H at 2.5 bohr from a hard wall, in a magnetic field of 3: a two-sided bound from Temple's inequality, and the terms that raise the lower bound

An electron moves at distance r from a nucleus of charge 1 fixed at the origin. A magnetic field of strength 3 is parallel to z. In the symmetric gauge, and with spin left out, it adds 3²/8 times the squared distance from the axis. A hard wall confines it to z ≥ −2.5. E is the lowest level with angular momentum 0 about the z axis. In atomic units
  H = −∇²/2 + V, with V = 9(r² − z²)/8 − 1/r.
The task is to bound E from both sides, without a basis set. Proved bounds are rounded outwards at each step, starting from unrounded values. The window and the final percentages come from the printed energies, and a number after “at most” is rounded up.

The configurations are |z| ≤ r with z ≥ −2.5. The lowest state is unique and has no nodes, so it is a function of r and z. With Δ = ∇²,
  |∇r|² = 1, |∇z|² = 1, ∇r·∇z = z/r, Δr = 2/r, Δz = 0.

Let E₁ be the next level among states of this form, or the start of their continuum if there is none. On these states (H − E)(H − E₁) ≥ 0, as no level lies between. For a trial state with mean ⟨H⟩ < E₁ and variance σ² = ⟨H²⟩ − ⟨H⟩², that gives
  ⟨H⟩ − σ²/(E₁ − ⟨H⟩) ≤ E ≤ ⟨H⟩ (Temple's inequality).
E₁ may be replaced by a proved lower bound that is still above ⟨H⟩, but not by a variational estimate, which is too high. So first bound E₁ from below.

Leaving out the wall can only lower each level. Share the kinetic energy between K = −κ∇²/2 − 1/r and L = −η²∇²/2 + 9(r² − z²)/8, with κ + η² = 1.
Take K first. This is hydrogen-like, with levels −1/(2κn²), and among all states with this angular momentum about the axis there is one with n = 1 below those with n = 2. So its two lowest levels are at least K₀ = −1/(2κ) and K₁ = −1/(8κ).
Now take L. This is an oscillator with frequencies 1.5η across the axis and 0 along it. Motion along the axis is free, so the spectrum is continuous from its lowest point. So its two lowest levels are at least L₀ = 1.5η and L₁ = 1.5η.
By Weyl's inequality, E₁ is at least K₁ + L₀ and at least K₀ + L₁. Scan η from 0 to 0.95 in steps of 0.05. Some of the results, including the best, are:
  η | K₁ + L₀ | K₀ + L₁
  0 | −0.125 | −0.500
  0.3 | 0.312 | −0.100
  0.6 | 0.704 | 0.118
  0.9 | 0.692 | −1.282
  0.8 | 0.852 | −0.189
The best is η = 0.8, which proves E₁ ≥ 0.852.

So use E₁ ≥ 0.852. Now take ψ = wP exp(−S), where w = 2.5 + z vanishes on the wall. For any function g,
  H(g exp(−S)) = (Wg + ∇S·∇g − Δg/2) exp(−S), with W = V + ΔS/2 − |∇S|²/2.
The variance is the mean square of Hψ/ψ − ⟨H⟩, the deviation of the local energy. Each round shows how much of it lies in a few regions, but chooses its term by scanning a fixed list of 17 terms for P and 3 for S, with S limited to three terms in all. A constant in a denominator is tried at two values, and the better is used. Terms are ranked by the lower bound that they give. The best term, one of the next four, the one with the lowest ⟨H⟩ and a few drawn at random are shortlisted and optimized more thoroughly, and the best of them is kept. A large variational calculation, which is no part of the proof, is done first to set the regions and the constants, to measure gains and to judge when to stop.
The tables below are only computed. Those of the shortlists use unrounded values, and leave out near-ties with the best. For each state that is kept, P is optimized again after S is rounded, and ⟨H⟩ and σ² are enclosed by quadrature with rigorous error bounds.

Start with S = 1.7r and P = 1.
Then ⟨H⟩ ≈ 0.5885 and σ² ≤ 1.80. Temple's correction is at most 1.80/0.263 ≤ 6.85, which proves −6.27 ≤ E ≤ 0.589.

Round 1. Of four regions, which may overlap, those with the most variance are:
  region | probability | share of σ² | mean deviation there
  r < 0.33 | 10% | 46% | 1.6
  r > 1.5 | 13% | 36% | 1.2
  z > 0.99 | 10% | 13% | 0.1
With all the parameters optimized again for each shortlisted term:
  term | its coefficient | ⟨H⟩ | σ² | lower bound
  rz² in P | −0.027 | 0.5888 | 1.72 | −5.93
  r²z in P | −0.028 | 0.5728 | 1.64 | −5.32
  r² − z² in S | 0.52 | 0.4420 | 0.107 | 0.180
  1/(2 + r²) in P | −16 | 0.4844 | 0.494 | −0.86
Keep r² − z² in S. Rounded, S = r + 0.51(r² − z²) and P = 1.
Then ⟨H⟩ ≈ 0.4408 and σ² ≤ 0.108. Temple's correction is at most 0.108/0.411 ≤ 0.263, which proves 0.177 ≤ E ≤ 0.441.

Round 2. Of four regions, which may overlap, those with the most variance are:
  region | probability | share of σ² | mean deviation there
  r > 1.5 | 20% | 33% | 0.32
  z < −0.91 | 2% | 10% | −0.64
  z > 0.99 | 25% | 32% | 0.35
With all the parameters optimized again for each shortlisted term:
  term | its coefficient | ⟨H⟩ | σ² | lower bound
  z in S | 0.39 | 0.34477 | 0.0143 | 0.3166
  z² in P | −0.048 | 0.42200 | 0.0963 | 0.198
  r in P | −0.21 | 0.42664 | 0.0976 | 0.197
  r²z in P | −0.0085 | 0.42872 | 0.101 | 0.190
  z²/r in P | −0.070 | 0.43067 | 0.0966 | 0.201
  1/(2 + r − z) in P | −0.69 | 0.38840 | 0.0591 | 0.2609
Keep z in S. Rounded, S = 0.97r + 0.53(r² − z²) + 0.4z and P = 1.
Then ⟨H⟩ ≈ 0.34458 and σ² ≤ 0.0143. Temple's correction is at most 0.0143/0.507 ≤ 0.0283, which proves 0.3162 ≤ E ≤ 0.3446.

Round 3. Of four regions, which may overlap, those with the most variance are:
  region | probability | share of σ² | mean deviation there
  r > 1.5 | 10% | 40% | 0.11
  z < −0.91 | 8% | 20% | 0.05
  z > 0.99 | 9% | 14% | 0.11
With all the parameters optimized again for each shortlisted term:
  term | its coefficient | ⟨H⟩ | σ² | lower bound
  r² in P | −0.046 | 0.34376 | 0.0120 | 0.3202
  rz² in P | no gain (meaning under about 1% of what is left to gain)
  z²/(0.5 + r) in P | −0.11 | 0.34310 | 0.00901 | 0.3254
  r²z in P | −0.010 | 0.34391 | 0.0130 | 0.3184
Keep z²/(0.5 + r) in P. Rounded, S = 0.94r + 0.55(r² − z²) + 0.4z and P = 1 − 0.1z²/(0.5 + r).
Then ⟨H⟩ ≈ 0.34286 and σ² ≤ 0.00912. Temple's correction is at most 0.00912/0.509 ≤ 0.0180, which proves 0.3248 ≤ E ≤ 0.3429.

Round 4. Of four regions, which may overlap, those with the most variance are:
  region | probability | share of σ² | mean deviation there
  r < 0.33 | 8% | 20% | 0.03
  r > 1.5 | 9% | 53% | 0.04
  z < −0.91 | 7% | 35% | −0.03
With all the parameters optimized again for each shortlisted term:
  term | its coefficient | ⟨H⟩ | σ² | lower bound
  z/(2 + r) in P | no gain
  1/(2 + r²) in P | −0.43 | 0.34259 | 0.00461 | 0.3335
  r² in P | 0.063 | 0.34398 | 0.00837 | 0.3275
Keep 1/(2 + r²) in P. Rounded, S = 0.99r + 0.58(r² − z²) + 0.39z and P = 1 − 0.13z²/(0.5 + r) − 0.43/(2 + r²).
Then ⟨H⟩ ≈ 0.342507 and σ² ≤ 0.00462. Temple's correction is at most 0.00462/0.509 ≤ 0.00908, which proves 0.33342 ≤ E ≤ 0.34251.

Round 5. Of four regions, which may overlap, those with the most variance are:
  region | probability | share of σ² | mean deviation there
  r > 1.5 | 9% | 80% | −0.01
  z < −0.91 | 7% | 73% | −0.04
  z > 0.99 | 8% | 8% | 0.050
With all the parameters optimized again for each shortlisted term:
  term | its coefficient | ⟨H⟩ | σ² | lower bound
  z³ in P | −0.014 | 0.34299 | 0.00344 | 0.3362
  rz² in P | 0.011 | 0.34297 | 0.00390 | 0.3353
  z in P | −0.062 | 0.34250 | 0.00436 | 0.3339
  1/(0.5 + r²) in P | no gain
  z³/r in P | −0.018 | 0.34215 | 0.00370 | 0.3349
  z⁴ in P | 0.0047 | 0.34345 | 0.00377 | 0.3360
Keep z³ in P, although z³/r in P gives a lower ⟨H⟩. Rounded, S = 0.985r + 0.58(r² − z²) + 0.4z and P = 1 − 0.14z²/(0.5 + r) − 0.4/(2 + r²) − 0.014z³.
Then ⟨H⟩ ≈ 0.343010 and σ² ≤ 0.00353. Temple's correction is at most 0.00353/0.508 ≤ 0.00695, which proves 0.33606 ≤ E ≤ 0.34302.

Round 6. Of four regions, which may overlap, those with the most variance are:
  region | probability | share of σ² | mean deviation there
  r > 1.5 | 8% | 80% | −0.02
  z < −0.91 | 8% | 35% | 0.01
  z > 0.99 | 7% | 43% | −0.02
With all the parameters optimized again for each shortlisted term:
  term | its coefficient | ⟨H⟩ | σ² | lower bound
  z⁴ in P | 0.0052 | 0.341757 | 0.00120 | 0.33940
  z² in P | 0.027 | 0.342119 | 0.00257 | 0.33708
  1/(2 + r + z) in P | −0.049 | 0.343042 | 0.00343 | 0.33631
Keep z⁴ in P. Rounded, S = 0.985r + 0.59(r² − z²) + 0.39z and P = 1 − 0.15z²/(0.5 + r) − 0.46/(2 + r²) − 0.015z³ + 0.005z⁴.
Then ⟨H⟩ ≈ 0.341718 and σ² ≤ 0.00121. Temple's correction is at most 0.00121/0.510 ≤ 0.00238, which proves 0.33933 ≤ E ≤ 0.34172.
Only six rounds were planned, so stop here.

The window is 0.0024 wide. The large variational calculation gives E ≈ 0.34145 and E₁ ≤ 1.25 (computed). So 89% of the window lies below E, and a better bound on E₁ could cut Temple's correction by at most 44%.